Density-matrix bounds for disulfur difluoride (FSSF) as F1–S1–S2 bends, (6e, 6o)

The model geometry is C2, with these bond lengths in Å: S1–F1, S2–F2 1.65; S1–S2 1.92. Angle: F1–S1–S2 108°. Dihedral: F1–S1–S2–F2 −89°. From there the angle F1–S1–S2 is set to θ = 90°, 105°, 120°, 135°, 150°, 165° and 180°, the two arms turning rigidly. At each point H is the Coulomb Hamiltonian of 6 electrons in the 6 natural orbitals of a singlet CASSCF/cc-pVDZ solution, with 22 inner orbitals kept full. This finite model is defined by its integrals in double precision, and its lower bounds say nothing about the continuum.

Orbitals at 105° (main atomic weights):
1: σ(S1–S2); S1 3p 47%, S2 3p 45%
2: σ(S1–F1); F1 2p 51%, F2 2p 21%
3: σ(S2–F2); F2 2p 50%, F1 2p 20%
4: σ*(S–F); S2 3p 30%, S1 3p 24%, F2 2p 12%, non-valence 11%
5: σ*(S–F); S1 3p 31%, S2 3p 24%, F1 2p 12%, non-valence 14%
6: σ*(S1–S2); S2 3p 36%, S1 3p 36%, non-valence 16%

E(θ) is H's lowest singlet eigenvalue, in millihartree (mEh) from −993.865 hartree. The correlation energy will mean its depth below the restricted Hartree–Fock solution of H that is reached from Φ, the closed-shell determinant of these orbitals with most weight in that state. How do the lower bounds hold up along this path, and do MP2 or coupled cluster fall below them?

Energy bounds are rounded outwards (lower ones down, upper ones up), and MP2, CCSD and CCSD(T) energies towards E. The bounds' gaps, and the percentages that follow, come from the printed numbers.

⟨H⟩ is linear in the one- and two-electron density matrices (the moments), so its minimum under conditions that every state obeys is a lower bound, here certified in interval arithmetic. The minimizing moments are called the optimum. With annihilators a, occupations n = a†a and their total N, ⟨B†B⟩ ≥ 0 for any linear combination B of monomials aa (D), a†a† (Q) or a†a (G). For aaa (T1) or a†aa (T2), the three-electron terms cancel in ⟨B†B + BB†⟩ ≥ 0. The moments are spin-invariant, and obey the sum rules ⟨X(N − 6)⟩ = ⟨XS_z⟩ = 0 for X = 1 or a†a.

Full CI gives the trial state Ψ, which is numerically exact, so the gaps below are the lower bounds' own slack.
θ | natural occupations | weight of Φ | correlation energy | E ≤
90° | 1.98 1.97 1.97 0.04 0.03 0.02 | 0.96 | 67.5 | −55.891
105° | 1.98 1.97 1.97 0.04 0.03 0.01 | 0.96 | 66.9 | −67.438
120° | 1.98 1.97 1.97 0.04 0.03 0.01 | 0.96 | 67.7 | −58.908
135° | 1.97 1.97 1.96 0.05 0.03 0.02 | 0.95 | 70.0 | −36.949
150° | 1.97 1.96 1.95 0.06 0.03 0.02 | 0.94 | 73.6 | −4.920
165° | 1.97 1.97 1.92 0.09 0.03 0.02 | 0.93 | 77.5 | 33.694
180° | 1.98 1.97 1.86 0.14 0.03 0.02 | 0.91 | 76.8 | 62.386

Lower bounds, with each gap as a share of the correlation energy:
θ | DQ | DQG | DQG+T1 | DQG+T1+T2
90° | −110.2 (80%) | −56.936 (1.5%) | −56.034 (0.21%) | −55.898 (0.010%)
105° | −118.3 (76%) | −68.289 (1.3%) | −67.564 (0.19%) | −67.443 (0.0075%)
120° | −107.6 (72%) | −59.700 (1.2%) | −59.042 (0.20%) | −58.913 (0.0074%)
135° | −83.8 (67%) | −37.994 (1.5%) | −37.112 (0.23%) | −36.955 (0.0086%)
150° | −49.9 (61%) | −6.145 (1.7%) | −5.112 (0.26%) | −4.928 (0.011%)
165° | −7.9 (54%) | 32.241 (1.9%) | 33.479 (0.28%) | 33.686 (0.010%)
180° | 20.2 (55%) | 60.893 (1.9%) | 62.154 (0.30%) | 62.376 (0.013%)
mean seconds | 0.2 | 0.3 | 0.6 | 3.1

Next is the DQG optimum, uncertified. An eigenvalue is the least value of a condition's mean square over B with coefficients of norm 1 (– if above −10⁻⁵).
θ | DQG gap | largest difference from Ψ's occupations | T1 eigenvalue | T2 eigenvalue | gap closed by T1
90° | 1.045 | 0.0010 | −0.0019 | −0.0030 | 86%
105° | 0.851 | 0.0008 | −0.0014 | −0.0023 | 85%
120° | 0.792 | 0.0006 | −0.0014 | −0.0022 | 83%
135° | 1.045 | 0.0013 | −0.0027 | −0.0041 | 84%
150° | 1.225 | 0.0017 | −0.0031 | −0.0045 | 84%
165° | 1.453 | 0.0025 | −0.0035 | −0.0048 | 85%
180° | 1.493 | 0.0018 | −0.0048 | −0.0081 | 84%

At 105°, Ψ has the leading weights |222000⟩ 0.958, |211110⟩ 0.013, |022002⟩ 0.0049 (digits are occupations of that point's natural orbitals, in order). The DQG optimum violates T2, for example on orbitals 1 [σ(S1–S2)], 2 [σ(S1–F1)], 4 [σ*(S–F)] and 6 [σ*(S1–S2)]. Take B₁ = a†₂↓a₄↓a₁↑ and B₂ = a†₁↓a₆↓a₁↑ (braces are anticommutators).
rounded mean of | Ψ | DQG
{B₁†, B₁} = n₁↑(1−n₂↓)n₄↓ + (1−n₁↑)n₂↓(1−n₄↓) = n₂↓ − n₁↑n₂↓ + n₁↑n₄↓ − n₂↓n₄↓ | 0.0137 | 0.0127
{B₂†, B₂} = n₁↑(1−n₁↓)n₆↓ + (1−n₁↑)n₁↓(1−n₆↓) | 0.0005 | 0.0002
{B₁†, B₂} = −[n₁↑ + (1−n₁↑)]a†₁↓a†₄↓a₆↓a₂↓ = −a†₁↓a†₄↓a₆↓a₂↓ | 0.0018 | 0.0027
In the last column the cross term's size exceeds the Cauchy–Schwarz limit √(0.0127×0.0002) = 0.0016. For B = B₁ − 4B₂, ⟨B†B + BB†⟩ = 0.0127 + 16×0.0002 − 8×0.0027 = −0.0057, against 0.0073 in Ψ. Alone, this 2×2 block gives E ≥ −68.252, closing 4.3% of the gap.

That optimum also violates T1, for example on orbitals 1 [σ(S1–S2)], 4 [σ*(S–F)] and 6 [σ*(S1–S2)]. For B = a₆↑a₄↑a₁↓, {B†, B} = n₁↓n₄↑n₆↑ + (1−n₁↓)(1−n₄↑)(1−n₆↑) = 1 − n₁↓ − n₄↑ − n₆↑ + n₁↓n₄↑ + n₁↓n₆↑ + n₄↑n₆↑ has the mean 0.0002 in Ψ, but −0.0004 in that optimum. Alone, this inequality gives E ≥ −68.276, closing 1.5% of the gap.

At 180°, where the DQG gap is largest in mEh, Ψ has the leading weights |222000⟩ 0.910, |220200⟩ 0.066, |202020⟩ 0.015. The DQG optimum violates T1, for example on orbitals 1 [on F1], 4 [π*(S1–S2)] and 6 [partly outer]. For B = a₆↑a₄↑a₁↓, {B†, B} = n₁↓n₄↑n₆↑ + (1−n₁↓)(1−n₄↑)(1−n₆↑) = 1 − n₁↓ − n₄↑ − n₆↑ + n₁↓n₄↑ + n₁↓n₆↑ + n₄↑n₆↑ has the mean 0.0003 in Ψ, but −0.0019 in that optimum. Alone, this inequality gives E ≥ 60.976, closing 5.6% of the gap.

That optimum also violates T2, for example on orbitals 2 [σ(S2–F2)], 4 [π*(S1–S2)] and 5 [σ*(S2–F2)]. For B = a†₄↓a₅↓a₂↑, {B†, B} = n₂↑(1−n₄↓)n₅↓ + (1−n₂↑)n₄↓(1−n₅↓) = n₄↓ − n₂↑n₄↓ + n₂↑n₅↓ − n₄↓n₅↓ has the mean 0.0006 in Ψ, but −0.0018 in that optimum. Alone, this inequality gives E ≥ 60.963, closing 4.7% of the gap.

MP2, CCSD (iterated from the CISD amplitudes) and CCSD(T) are floating-point values for the same H, on the restricted Hartree–Fock solution that Φ relaxes to.
θ | HOMO–LUMO gap (hartree) | MP2 | CCSD | CCSD(T)
90° | 1.00 | −33.4 | −55.839 | −55.883
105° | 1.01 | −45.1 | −67.390 | −67.430
120° | 0.93 | −36.1 | −58.853 | −58.899
135° | 0.74 | −13.0 | −36.877 | −36.936
150° | 0.62 | 20.9 | −4.816 | −4.900
165° | 0.53 | 61.8 | 33.860 | 33.732
180° | 0.44 | 92.3 | 62.61 | 62.459
All the values shown lie above the upper bounds, and so above E.

One point's lower bound and another's upper bound enclose E(180°) − E(105°), which the trial energies put at 129.824.
conditions | at least | at most | width over that
DQG | 60.893 − (−67.438) = 128.331 | 62.386 − (−68.289) = 130.675 | 1.8%
DQG+T1 | 62.154 − (−67.438) = 129.592 | 62.386 − (−67.564) = 129.95 | 0.28%
DQG+T1+T2 | 62.376 − (−67.438) = 129.814 | 62.386 − (−67.443) = 129.829 | 0.012%
DQG proves that 105° is the lowest of these points in this orbital space, whereas DQ cannot rule out 90°, 120° or 135°.